Sum-rule bounds on the polarizability of IF

IF has a bond of 1.92 Å, with z pointing from I to F. Ĥ is the Coulomb Hamiltonian of 6 electrons (28 more are frozen) in 6 orbitals: 7σ² 4π⁴ of Hartree–Fock (RHF) in def2-TZVPD (whose core potential replaces a further 28 electrons, not counted in the labels), and the 3 virtual combinations spanning their coupled response to an electric field along x. Its rounded integrals define a finite-basis problem, not the continuum one. Energies are in Eh, with totals counted from E(RHF) = −396.100 Eh. The Fock levels are 7σ −0.631, 4π −0.405, v₁ 0.154, v₂ 0.201 and v₃ 0.407. Percentages are uncertified weights of vectors in excitations i → a of the RHF determinant (only the largest are listed).

ψ is the lowest of 52 ¹A₁ states (in C₂v). An excited state n, at ω above it, has strength s = |⟨n|X|ψ⟩|², where X sums the electrons' coordinates. Bound α_xx = 2Σs/ω in atomic units, from the sums m_k = Σsωᵏ, which are expectation values in ψ, and a sharp floor under ω. Bounds are rounded outwards. Widths are taken from the printed bounds; other table entries, intermediate steps and diagnostics use unrounded values.

X takes ψ into 43 excited ¹B₁ states, as 59% 4π → v₁, 31% 4π → v₂ and 9.1% 7σ → v₃. The lowest (80% 4π → v₁) has ω ≥ Δ = 0.342. Both ψ and Δ come from an untimed diagonalization, and are then verified. The sums are m₀ = 5.89726, m₁ = 2.59839, m₂ = 1.23805 and m₃ = 0.655826. Putting every ω at Δ gives Unsöld's α_xx ≤ 2m₀/Δ = 11.795/0.342 ≈ 34.5. The mean is a₁ = m₁/m₀ = 0.44061, so by convexity α_xx ≥ 11.795/0.44061 ≈ 26.7. With the variance b₁² = m₂/m₀ − a₁² ≈ 0.01580, the worst case is a 2×2 matrix with elements a₁, b₁ and a* that has one level at Δ. That needs a* = 0.342 + 0.01580/(0.44061 − 0.342) ≈ 0.5022, so α_xx ≤ 11.795/(0.44061 − 0.01580/0.5022) ≈ 28.9. From m₃ the true element is a₂ ≈ 0.7435, and 11.795/(0.44061 − 0.01580/0.7435) ≈ 28.12 is a lower bound again. In general the sums through m_2k fix k Lanczos steps, and α_xx = 2m₀/(a₁ − b₁²/(a₂ − b₂²/…)). As the derivatives of 1/ω alternate in sign, this is too low when cut off after a_k (Gauss), and too high when closed by the a* that puts a pole at Δ (Radau):
k | a_k | b_k | a* | α_xx ≥ | ≤ | width/middle
1 | 0.4406 | 0.1257 | 0.5022 | 26.7 | 28.9 | 7.9%
2 | 0.7435 | 0.1777 | 0.4729 | 28.12 | 28.27 | 0.53%
3 | 1.207 | 0.5677 | 0.7808 | 28.177 | 28.206 | 0.10%
4 | 0.9905 | 0.5148 | 1.606 | 28.1975 | 28.2037 | 0.022%

The 4 steps take 0.3 ms. At k = 2, Gauss puts the rounded strengths 5.217 at 0.395 and 0.680 at 0.789, and Radau 2.145 at 0.342, 3.348 at 0.453 and 0.404 at 0.862. The uncertified spectrum's main lines are 1.20 at 0.343 (80% 4π → v₁), 4.04 at 0.414 (80% 4π → v₂) and 0.648 at 0.777 (97% 7σ → v₃). Radau's pole at Δ gives 44% of its bound, and the real level 25% of α_xx. The upper side has 45% of the unrounded slack. The oscillator strengths sum to 2m₁ = 5.20, against 6 active electrons.

For comparison, coupled Hartree–Fock with all explicit electrons and all of def2-TZVPD gives α_xx = 31.3 (uncertified). At a frequency ν < 0.342, 2/ω becomes 1/(ω − ν) + 1/(ω + ν). At k = 4, the ν² coefficient of α_xx lies in [175.60, 176.32], and α_xx(ν) in:
ν | k = 1 | k = 2 | k = 4
0.1 | [28.2, 31.1] | [29.95, 30.21] | [30.077, 30.094]
0.21 | [34.6, 42.8] | [38.6, 40.0] | [39.14, 39.32]
0.31 | [53.0, 129.9] | [70.6, 99.3] | [76.1, 85.5]

Changing I–F from 1.92 Å, with new orbitals:
I–F | Δ | m₀ | a₁ | b₁ | α_xx at k = 1 | at k = 4
1.70 Å | 0.317 | 5.832 | 0.3982 | 0.108 | [29.2, 31.3] | [30.5719, 30.5807]
2.20 Å | 0.365 | 6.046 | 0.4704 | 0.117 | [25.7, 27.4] | [26.8942, 26.8978]
2.60 Å | 0.384 | 6.197 | 0.4808 | 0.0811 | [25.77, 26.59] | [26.4235, 26.4249]
3.10 Å | 0.387 | 6.195 | 0.4719 | 0.0511 | [26.25, 26.61] | [26.5586, 26.5594]

So α_xx is lower at 2.60 Å than at any other value shown.